Temple's bound by hand for the lowest S level of charges −2, −1, +5 with masses 3, 1, 12

Particles 1, 2 and 3 have charges −2, −1, +5 and masses 3, 1, 12, and move in continuous space. With ħ = 1,
H = p₁²/6 + p₂²/2 + p₃²/24 − 10/r₁ − 5/r₂ + 2/r₁₂,
where r₁ and r₂ are measured from particle 3 and p₃ = −p₁ − p₂.
The S sector has L = 0 and even parity. Its continuum starts at E∞ = −120, the 1s energy of the pair (1, 3), whose reduced mass is 2.4. Enclose its lowest level E₁ with a single exponential, relative to the binding energy B = E∞ − E₁.

Bounds are rounded outwards (lower ones down, upper ones up). Gaps and the final percentages come from the printed numbers.

Removing the recoil. Particle 3's kinetic energy and a share of particle 1's attraction form a hydrogenic problem, so p₃²/24 − 2/r₁ ≥ −12 × 2²/2. That leaves an atom with a fixed centre:
H ≥ H′ = p₁²/6 + p₂²/2 − 8/r₁ − 5/r₂ + 2/r₁₂ − 24

The next level. Removing the positive term 2/r₁₂ lowers the first levels to −132.5 (1s1s), −123.125 (1s2s) and −121.388… (1s3s). On 1s1s and 1s2s, r₁₂ has the matrix D ≈ [0.3083, −0.1100; −0.1100, 1.202], and by Cauchy–Schwarz 1/r₁₂ is at least the operator that is D⁻¹ on them and 0 elsewhere (Bazley's projection). Adding 2D⁻¹ to their energies gives [−125.794, 0.614; 0.614, −121.405], with eigenvalues −125.878 and −121.321. 1s3s and the higher states stay put, so, rounding down, E₂ ≥ −121.39. With no level in between, (H − E₁)(H + 121.39) ≥ 0, which is Temple's E₁ ≥ ⟨H⟩ − σ²/(−121.39 − ⟨H⟩) for a state with ⟨H⟩ < −121.39 and variance σ².

An uncorrelated function. Take φ = exp(−24r₁ − r₂), with θᵢ the angle at particle i:
Hφ/φ = −2893/24 − 47/(12r₂) + 2/r₁₂ − 2 cos θ₃.
Here ⟨1/r₂⟩ = 1, ⟨1/r₁₂⟩ = 0.996864 and ⟨cos θ₃⟩ = 0, so ⟨H⟩ ≈ −120.5417 − 3.9167 + 1.9937 = −122.4647, which rounds up to −122.464. Also ⟨1/r₁₂²⟩ ≈ 1.966, ⟨1/r₂²⟩ = 2, ⟨1/(r₂r₁₂)⟩ = 1.8816, ⟨cos² θ₃⟩ = 1/3 and ⟨cos θ₃/r₁₂⟩ = 0.036864. The covariances of 1/r₂, 1/r₁₂ and cos θ₃ are
[1.000, 0.8847, 0; 0.8847, 0.9723, 0.03686; 0, 0.03686, 0.3333].
Weighted by the coefficients in Hφ/φ, the diagonal gives 15.340 + 3.889 + 1.333 and the cross terms −14.155, so σ² ≈ 6.407. Subtracting 6.407/1.074 gives −128.43 ≤ E₁ ≤ −122.464.

A correlated function. Take φ = exp(−24r₁ − 0.8r₂ − 0.15r₁₂):
Hφ/φ ≈ −120.362 − 62/(15r₂) + 2.2/r₁₂ − 1.2 cos θ₁ − 0.12 cos θ₂ − 1.6 cos θ₃.
Here ⟨1/r₂⟩ ≈ 0.9496, ⟨1/r₁₂⟩ ≈ 0.9477, ⟨cos θ₁⟩ ≈ 0.03324, ⟨cos θ₂⟩ ≈ 0.9972 and ⟨cos θ₃⟩ ≈ 0.006232, so ⟨H⟩ ≈ −120.362 − 3.925 + 2.085 − 0.040 − 0.120 − 0.010 = −122.372, which rounds up to −122.37. The covariances of 1/r₂, 1/r₁₂, cos θ₁, cos θ₂ and cos θ₃ are
[0.899, 0.803, 0.0335, −0.00962, −6.01e-5; 0.803, 0.883, −3.16e-4, −0.00948, 0.0335; 0.0335, −3.16e-4, 0.333, −3.95e-4, −0.332; −0.00962, −0.00948, −3.95e-4, 3.65e-4, −4.01e-4; −6.01e-5, 0.0335, −0.332, −4.01e-4, 0.333].
Weighted by the coefficients in Hφ/φ, the diagonal gives 15.36 + 4.27 + 0.48 + 0.000005 + 0.85 and the cross terms −15.79, so σ² ≈ 5.17. Subtracting 5.17/0.98 gives −127.65 ≤ E₁ ≤ −122.37.

For scale, a separate calculation with 111 Hylleraas terms gives −124.3278 ≤ E₁ ≤ −124.3262, whose upper end gives B ≈ 4.33. These are several choices of exp(−αr₁ − βr₂ + γr₁₂), some tuned on a coarse grid:
choice | α, β, γ | E₁ ≤ | σ² | E₁ ≥ | gap/B
hydrogenic | 24, 60/13, 0 | −122.749 | 75.8 | −178.6 | 13
tuned for ⟨H⟩ at γ = 0 | 24, 2.8, 0 | −124.26 | 18.8 | −130.82 | 1.5
tuned for Temple at γ = 0 | 24, 1, 0 | −122.464 | 6.407 | −128.43 | 1.4
tuned for ⟨H⟩ | 24, 2.6, −0.3 | −124.29 | 19.28 | −130.94 | 1.5
tuned for Temple | 24, 0.8, −0.15 | −122.37 | 5.17 | −127.65 | 1.2
exact cusps | 24, 60/13, 1.5 | −123.476 | 144.3 | −192.7 | 16

One more term, ψ = (1 + t f) exp(−24r₁ − 0.8r₂ − 0.15r₁₂), with t chosen for the lower bound:
f | t | E₁ ≤ | σ² | E₁ ≥ | gap/B
r₁₂² | −0.012 | −122.446 | 5.425 | −127.59 | 1.2
The table leaves out f = r₁₂, r₁r₂ cos θ₃, (r₁ − r₂)², r₁r₂, r₁, r₂, r₂² and (r₁₂ − r₂), each of which removes under 3% of the lower bound's error. For f = r₁₂², in Lehmann's form, E₁ ≥ −121.39 + ‖(H + 121.39)ψ‖²/⟨ψ|H + 121.39|ψ⟩ ≈ −121.39 − (6.134 + 11.53t + 335.7t²)/(0.9811 + 0.2086t − 16.82t²), which at t = −0.012 is at least −127.59.

Measured from −124.3262, that function's upper bound is 43% of B higher and its lower bound 75% lower, against 190% without repulsion. Bazley's small matrix itself gives E₁ ≥ −125.88, which is 36% lower, and so beats every Temple bound from these one- and two-term functions.